The ground-state spin of V₁₂ as a 12-site fragment of the face-centred cubic lattice

All 12 sites are V⁴⁺ (s = 1/2). H = Σ J Sᵢ·Sⱼ over 25 bonds (model values, cm⁻¹):
J = 100 on 1–3, 1–5, 2–3, 2–4, 3–5, 4–5, 8–9, 8–10, 8–12, 9–11, 10–11, 10–12
J = 20 on 2–6, 3–6, 3–7, 4–6, 5–6, 5–7, 6–7, 6–8, 6–10, 7–8, 7–9, 7–10, 7–11
Without diagonalizing, which total spin from 0 to 6 has the least energy E(S)? M is the total Sᶻ.

Bounds are rounded outwards (lower ones down, upper ones up) unless marked “about”. Differences and the percentage come from the printed bounds.

Lieb–Mattis fails on the loop 1–3–5–1, with its 3 antiferromagnetic bonds. A best collinear state turns 3, 4, 6, 9, 10 down and frustrates 1–5, 3–6, 4–6, 5–7, 6–10, 7–8, 7–11, 8–12, for an energy −365 + 2×80 = −205 and |M| = 1. Others tie with it at |M| = 0.

S(A) sums the spins on the sites A, and a ⊗ b → c gives the sizes of two spins and of their sum. In a coupled state Sᵢ acts as gᵢS(A) (projection theorem), with g = 1 at first. Joining A to B adds the energy K times the product S(A)·S(B), where K = Σ J gᵢgⱼ over the bonds between them:
  Align S(2,5) to 1: g = 1/2.
  Align S(3,4) to 1: g = 1/2.
  Align S(8,11) to 1: g = 1/2.
  Align S(9,10) to 1: g = 1/2.
  S₆ with S₇, 1/2 ⊗ 1/2 → 0: product (0 − 0.75 − 0.75)/2 = −0.75, K = 20, energy −15.
  S₁ with S₁₂, 1/2 ⊗ 1/2 → 0: product (0 − 0.75 − 0.75)/2 = −0.75, K = 0, energy 0.
  S(2,5) with S(3,4), 1 ⊗ 1 → 0: product (0 − 2 − 2)/2 = −2, K = 4×100×(1/2)×(1/2) = 100, energy −200.
  S(8,11) with S(9,10), 1 ⊗ 1 → 0: product (0 − 2 − 2)/2 = −2, K = 4×100×(1/2)×(1/2) = 100, energy −200.
So min E ≤ −15 − 2×200 = −415, with S = 0. A matrix-product state certifies E(0) ≤ −434.8. Any sector with a lower bound above that is out.

Split H − 175M into solvable pieces, whose minima add up to a lower bound. M′ is a piece's own M:
  50 S₂·S₄ − 50M′ is least at 1/2 ⊗ 1/2 → 0: 50×(−0.75) − 50×0 = −37.5; likewise S₉·S₁₁
  20 S₆·S₇ − 20M′ is least at 1/2 ⊗ 1/2 → 0: 20×(−0.75) − 20×0 = −15
  30 S₃·S(1,2) − 45M′ is least at 1/2 ⊗ 1 → 1/2: 30×(−1) − 45×(1/2) = −52.5; likewise S₅·S(1,4), S₈·S(9,12) and S₁₀·S(11,12)
  20 S₃·S(1,7) − 30M′ is least at 1/2 ⊗ 1 → 1/2: 20×(−1) − 30×(1/2) = −35; likewise S₅·S(1,7), S₈·S(6,12) and S₁₀·S(6,12)
  25 S(1,3,5)² − 20M′ is least at spin 1/2: 25×0.75 − 20×(1/2) = 8.75; likewise S(8,10,12)²
  10 S(2,3,6)² − 30M′ is least at spin 1/2: 10×0.75 − 30×(1/2) = −7.5; likewise S(4,5,6)², S(7,8,9)² and S(7,10,11)²
  50 S(2,5)·S(3,4) − 50M′ is least at 1 ⊗ 1 → 0: 50×(−2) − 50×0 = −100; likewise S(8,11)·S(9,10)
Bonds in several pieces get their full J: 50 + 30 + 20 = 100 on 1–3, 2–3; 2×50 = 100 on 2–4, 3–5 (and bonds equivalent by symmetry). The pieces' fields total 2×45 + 2×30 + 20 = 170 on 1, 12; 2×50 + 45 + 30 = 175 on 2, 4, 9, 11; 50 + 45 + 2×30 + 20 = 175 on 3, 5, 8, 10; 4×30 + 20 = 140 on 6, 7. The field missing on single spins costs at most 2×5×(1/2) + 2×35×(1/2) = 40. Subtract the squares' s(s+1) terms, 202.5. The sum is −2×37.5 − 15 − 4×52.5 − 4×35 + 2×8.75 − 4×7.5 − 2×100 − 40 − 202.5 = −895, so at M = S, E(S) ≥ −895 + 175S. That reaches −434.8 at S ≈ 2.63, and excludes S ≥ 3.

A moment bound minimizes ⟨H⟩ requiring only ⟨O†O⟩ ≥ 0 for spin polynomials O of a given degree (at degree 3, scalars and vectors on connected sites), and that S² acts as S(S+1) in the moments used. Optimality adds two facts about a sector's lowest state: ⟨[H, Sᵢ·Sⱼ×Sₖ]⟩ = 0, and ⟨[O, [H, O]]⟩ ≥ 0 for O = Σ c Sᵢ·Sⱼ. Certified bounds on E(S) (costs are for S = 0), with a dash where one wasn't run:
S | multiplets | degree 1 (19 moments, <0.1 s) ≥ | degree 2 (290, 0.3 s) ≥ | + optimality (290, 0.5 s) ≥ | + degree 3 (1109, 2 s) ≥ | trial ≤
0 | 132 | −680.44 | −437.37 | −435.55 | −434.81 | −434.80
1 | 297 | −686.25 | −436.31 | −435.08 | −434.08 | −434.07
2 | 275 | −682.29 | −415.21 | – | – | –
The spins not listed are already excluded.

Degree 1 removes none; degree 2 removes S = 2; optimality removes none; degree 3 removes S = 1. E(0) is enclosed to 0.01 cm⁻¹ (0.0023% of 434.8). So the ground state has S = 0. The lowest level of another spin lies between −434.08 + 434.8 = 0.72 and −434.07 + 434.81 = 0.74 cm⁻¹ higher. In H − hM, no higher spin crosses before h = 0.72 cm⁻¹, about 0.77 T at g = 2 (0.9337 cm⁻¹ per tesla).

Uncertified, symmetrized ⟨Sᵢ·Sⱼ⟩ at S = 0 in the last relaxation (trial state in brackets), for one bond of each symmetry class: −0.12 (−0.12) on 1–3, −0.55 (−0.55) on 2–3, −0.38 (−0.38) on 2–4, −0.06 (−0.06) on 2–6, −0.38 (−0.38) on 3–5, 0.04 (0.04) on 3–6, −0.04 (−0.04) on 3–7, −0.70 (−0.70) on 6–7.